Periodic minorants for the fluxonium potential 4φ² + 6 cos φ − 3 cos 2φ

A Josephson junction shunted by an inductor, at half a flux quantum, has H = 4n² + V in units of its charging energy, with V = 4φ² + 6 cos φ − 3 cos 2φ. Here n = −i d/dφ, and φ runs over the whole line. Bound the two lowest levels, E₀ and E₁.

Bounds, including those on π² and E₁ − E₀, are rounded outwards (lower ones down, upper ones up). Gaps come from the printed numbers.

Replacing the cosines by −9 leaves an oscillator of frequency 8, so E₀ ≥ −5.00 and E₁ ≥ 3.00. To do better, take a whole number M, put z = cos(φ/M), and keep the first J of the positive terms in φ² = M²[2(1 − z) + (1/3)(1 − z)² + (4/45)(1 − z)³ + …], for |φ| ≤ πM. Neumann cuts at ±πM only lower the levels, so in each parity the lesser of the inner level and the least V outside is a lower bound. With M = 1, V > 30.2 outside, as π² > 9.8, and J = 1 gives V ≥ −6z² − 2z + 11 inside. The inner problem's lowest even and odd states ψ have the sign of a factor G, so μₜ = ∫zᵗGψ dφ are moments of a positive measure (Handy and Bessis). Write (H − E)Gh(z) = GR, with primes for d/dz. Then ∫GRψ dφ = 0 is their recursion.
For E₀, with G = 1 and μ₀ = 1:
  R = (4z² − 4)h″ + 4zh′ + (−6z² − 2z + 11 − E)h
  −6μₜ₊₂ − 2μₜ₊₁ + [(4t² + 11) − E]μₜ − 4t(t − 1)μₜ₋₂ = 0
  μ₂ = (11 − E − 2μ₁)/6
  μ₃ = (−11 + E + 47μ₁ − 3Eμ₁)/18
  μ₄ = (769 − 116E + 3E² − 256μ₁ + 12Eμ₁)/108
At E = 6.96,
  h = z⁴ + 3z³ + 9z² + 12.6z + 18.3
  h′ = 4z³ + 9z² + 18z + 12.6
  h″ = 12z² + 18z + 18
  R = −6z⁶ − 20z⁵ + 8.04z⁴ + 26.52z³ − 2.64z² − 7.296z + 1.932
R is positive for −1 < z < 1, with minimum 0.20 at z ≈ 0.343. As h > 0 too, the local energy E + R/h exceeds E, and E₀ > 6.96 (Barta).
For E₁, with G = sin(φ/2) and μ₀ = 1:
  R = (4z² − 4)h″ + (8z + 4)h′ + (−6z² − 2z + 12 − E)h
  −6μₜ₊₂ − 2μₜ₊₁ + [4(t² + t + 3) − E]μₜ + 4tμₜ₋₁ − 4t(t − 1)μₜ₋₂ = 0
  μ₂ = (12 − E − 2μ₁)/6
  μ₃ = (E + 62μ₁ − 3Eμ₁)/18
  μ₄ = (1152 − 146E + 3E² − 196μ₁ + 12Eμ₁)/108
At E = 9.7,
  h = z² + 0.2z + 3.4
  h′ = 2z + 0.2
  h″ = 2
  R = −6z⁴ − 3.2z³ + 5.5z² + 3.26z + 0.62
R is positive for −1 < z < 1. Also h > 0, so E₁ > 9.7.

The table has the best bounds found for other M and J too, each with an exactly checked h. Diagonalization guides the choice of M, E and the highest moment, and the times leave out the lower orders run first. The gap is from E₀'s lower bound to its best upper bound, which is given below, relative to E₁ − E₀ ≈ 7.66.

M | J | highest moment in either parity | E₀ ≥ | E₁ ≥ | gap | seconds
1 | 1 | 8 | 7.02 | 9.8 | 0.069 | 0.2
1 | 2 | 8 | 7.41 | 12.9 | 0.018 | 0.1
2 | 1 | 16 | 7.472 | 14.63 | 0.010 | 0.3
2 | 3 | 20 | 7.5486 | 15.191 | 1.4×10⁻⁴ | 0.4
3 | 4 | 32 | 7.549691 | 15.20550 | 1.3×10⁻⁶ | 1
4 | 8 | 40 | 7.54970034 | 15.205681641 | 1.3×10⁻⁷ | 3

For M = 2 and J = 3 the potential is (−1080z⁴ − 64z³ + 2052z² − 2112z + 1339)/45. Moments up to z⁴, z⁸, z¹², z¹⁶ and z²⁰ give E₀ ≥ 2.9, 7.02, 7.536, 7.5485 and 7.5486.

From above, a Gaussian of variance v, and φ times it, have the energies
  1/v + 4v + 6 exp(−0.5v) − 3 exp(−2v)
  3/v + 12v + 6(1 − v) exp(−0.5v) − 3(1 − 4v) exp(−2v)

oscillator states of each parity | v | E₀ ≤ | E₁ ≤
1 | 0.5 | 7.570 | 15.45
4 | 0.5 | 7.549744 | 15.205696
12 | 0.3 | 7.54970131 | 15.205681659
45 | 0.2 | 7.54970131 | 15.205681660

So the best bounds put the transition energy E₁ − E₀ in [7.655980331, 7.655981319].